The saturation field of the ionic Hubbard model on the triangular necklace

Spin-½ electrons move on an infinite one-dimensional lattice with sites A, B and C in each cell. Each cell's bonds, with the far end's cell offset in brackets, are of three types:
  α (in triangles): A–B, A–C, with t = 1
  β (in triangles): B–C, with t = 1
  γ (backbone): A–A(1), with t = 0.5
Coordination numbers are 4 for A, and 2 for B and C.

  H = −Σ_bonds t T_ij + Σ_sites [U d_i + ε n_i],

with T_ij = Σ_σ (c†_iσ c_jσ + h.c.), n_i = n_i↑ + n_i↓ and d_i = n_i↑ n_i↓. Here U = 6; ε = 2 on A; ε = −2 on B and C. There is n = 1 electron per site. A field adds −ω times the total Sᶻ. What is the least ω = ω_c at which the state with all spins up is a ground state?

Bounds are rounded outwards (lower ones down, upper ones up), and Lanczos's values of Δ up. Percentages come from the printed bounds.

A lower bound on ω_c. The polarized state cannot hop, and is an eigenstate of H with energy −2/3 per site. If one flipped spin changes H by Δ, a dilute gas of them wins for ω < −Δ. Apply 2 S⁻_A − S⁻_B − S⁻_C, summed over the cells R with phase exp(ikR) at k = π. Lanczos's recursion from this state has the diagonal elements 0, 6, 9702/1625, ≈6.0431, ≈5.7728 and squared couplings 22/3, 1625/66, ≈7.5623, ≈9.6375. Numbers marked ≈ are rounded from exact fractions, which the later steps use. Two vectors give Δ = 3 − √(9 + 22/3) ≤ −1.0414, and further ones −1.6561, −1.7721 and −1.7983.
A larger basis has every configuration, up to translation, that H reaches in a few steps from a flip within one site. With 147 of them, the lowest Δ is about −1.616 at k = 0, −1.629 at π/6, −1.665 at π/3, −1.716 at π/2, −1.768 at 2π/3, −1.806 at 5π/6 and −1.820 at π. At k = π the proved bounds are:
steps | configurations | ω_c is at least
1 | 11 | 1.6436
2 | 21 | 1.7887
3 | 39 | 1.8179
4 | 57 | 1.8202
6 | 93 | 1.8204
Going on to 201 configurations adds nothing at this precision.
The flip can also fall apart. A hole at k = π changes H by at most −3.3166, and a distant down electron at k = 0 by at most 2.5506, so ω_c ≥ 0.766, which is no better.

An upper bound. Spread the terms of one cell of H − ωSᶻ − μ Σ n_i over equivalent places in a cluster operator h, or in several (I, II, …). The whole is then a positive sum of symmetric copies of these, so if all spins up is lowest in each, it is an exact ground state. The table has the least ω for which this was proved, with each type of term's total shared equally and with the shares optimized. In equal sharing, each of several clusters counts once for every symmetric copy that it has per cell. The equivalent sites are B ~ C. Sites are named by position, so B1 is site B of cell 1.
row | sites | bonds | equal weights | optimized | excess over 1.8204 | seconds
(a) | B0 C0; A0 B0; A0 A1 | 1β; 1α; 1γ | 3.745 | 2.778 | 53% | 0.1
(b) | A0 B0 C0; A0 B0 A1 | 2α 1β; 1α 1γ | 4.104 | 2.185 | 20% | 0.2
(c) | A0 B0 C0 A1 | 2α 1β 1γ | 2.669 | 2.079 | 14% | 0.1
(d) | A0 B0 C0 A1 B1 | 3α 1β 1γ | 2.404 | 2.068 | 14% | 0.3
(e) | A0 A1 B1 C1 A2 | 2α 1β 2γ | 3.374 | 1.934 | 6.2% | 0.2
(f) | A0 B0 C0 A1 B1 C1 | 4α 2β 1γ | 2.052 | 2.052 | 13% | 0.3
(g) | A0 B0 C0 A1 B1 C1 A2 | 4α 2β 2γ | 2.407 | 1.910 | 4.9% | 3

Row (a), with sites numbered from 1 as listed, has bonds β 12 in I, α 12 in II and γ 12 in III. At ω = 2.78 and μ = 2.22, take
  h on I = −T_12 + 4.244(d_1 + d_2)/2 − 3.447(n_1 + n_2)/2 − 2.409(Sᶻ_1 + Sᶻ_2)/2.
  h on II = −2 T_12 + 1.166 d_1 + 7.756 d_2 + 0.42 n_1 − 4.993 n_2 − 2.059 Sᶻ_1 − 3.151 Sᶻ_2.
  h on III = −0.5 T_12 + 4.834(d_1 + d_2)/2 − 0.64(n_1 + n_2)/2 − 0.721(Sᶻ_1 + Sᶻ_2)/2.
All spins up has −4.6515, −7.178 and −1.0005. With Sᶻ lower by ½, 1, 3/2, … the lowest levels exceed that by about 0.0008, 0.001, 1.21, 2.41 on I; 0.0005, 0.002, 3.04, 5.21 on II; 0.0003, 0.0004, 0.36, 0.72 on III. So ω_c ≤ 2.78. The table's 2.778 has a separate certificate, not shown, with less rounded coefficients.

Row (b) has bonds α 12 13, β 23 in I and α 12, γ 13 in II. At ω = 2.2 and μ = 2.265, take
  h on I = −0.971(T_12 + T_13)/2 − T_23 − 0.164 d_1 + 6.913(d_2 + d_3)/2 + 0.265 n_1 − 4.136(n_2 + n_3)/2 − 0.79 Sᶻ_1 − 2.272(Sᶻ_2 + Sᶻ_3)/2.
  h on II = −1.029 T_12 − 0.5 T_13 + 3.727 d_1 + 2.437 d_3 + 5.087 d_2 − 0.301 n_1 − 0.229 n_3 − 4.394 n_2 − 1.09 Sᶻ_1 − 0.32 Sᶻ_3 − 2.128 Sᶻ_2.
All spins up has −5.402 and −6.693. The levels exceed that by about 0.0003, 0.003, 0.006, 0.82, 2.14, 3.06 on I; 0.003, 0.008, 0.36, 0.54, 2.75, 3.54 on II. So ω_c ≤ 2.2. The table's 2.185 has a separate certificate.

Row (c) has bonds α 12 13, β 23, γ 14. At ω = 2.08 and μ = 2.468, take
  h = −2(T_12 + T_13)/2 − T_23 − 0.5 T_14 + 4.311 d_1 + 1.689 d_4 + 12(d_2 + d_3)/2 − 0.374 n_1 − 0.094 n_4 − 8.936(n_2 + n_3)/2 − 1.731 Sᶻ_1 − 0.349 Sᶻ_4 − 4.16(Sᶻ_2 + Sᶻ_3)/2.
All spins up has −12.524. The levels exceed that by about 0.0002, 0.001, 0.38, 0.57, 2.09, 2.69, 5.14, 6.24. So ω_c ≤ 2.08. The table's 2.079 has a separate certificate.

Row (e) has bonds α 23 24, β 34, γ 12 25. At ω = 1.94 and μ = 2.693, take
  h = −2(T_23 + T_24)/2 − T_34 − 0.5(T_12 + T_25)/2 + 1.305(d_1 + d_5)/2 + 4.695 d_2 + 12(d_3 + d_4)/2 − 0.092(n_1 + n_5)/2 − 0.601 n_2 − 9.386(n_3 + n_4)/2 − 0.259(Sᶻ_1 + Sᶻ_5)/2 − 1.681 Sᶻ_2 − 3.88(Sᶻ_3 + Sᶻ_4)/2.
All spins up has −12.989. The levels exceed that by about 0.001, 0.003, 0.05, 0.12, 0.37, 0.43, 2.14, 2.41, 4.69, 5.82. So ω_c ≤ 1.94. The table's 1.934 has a separate certificate.

Row (g) is best, and equal weights reach only 2.052. Result: 1.8204 ≤ ω_c ≤ 1.91. So no larger complex can lie more than 0.0896 per flip below the best of the trial states. The upper bound comes from row (g), by a separate certificate that is not shown.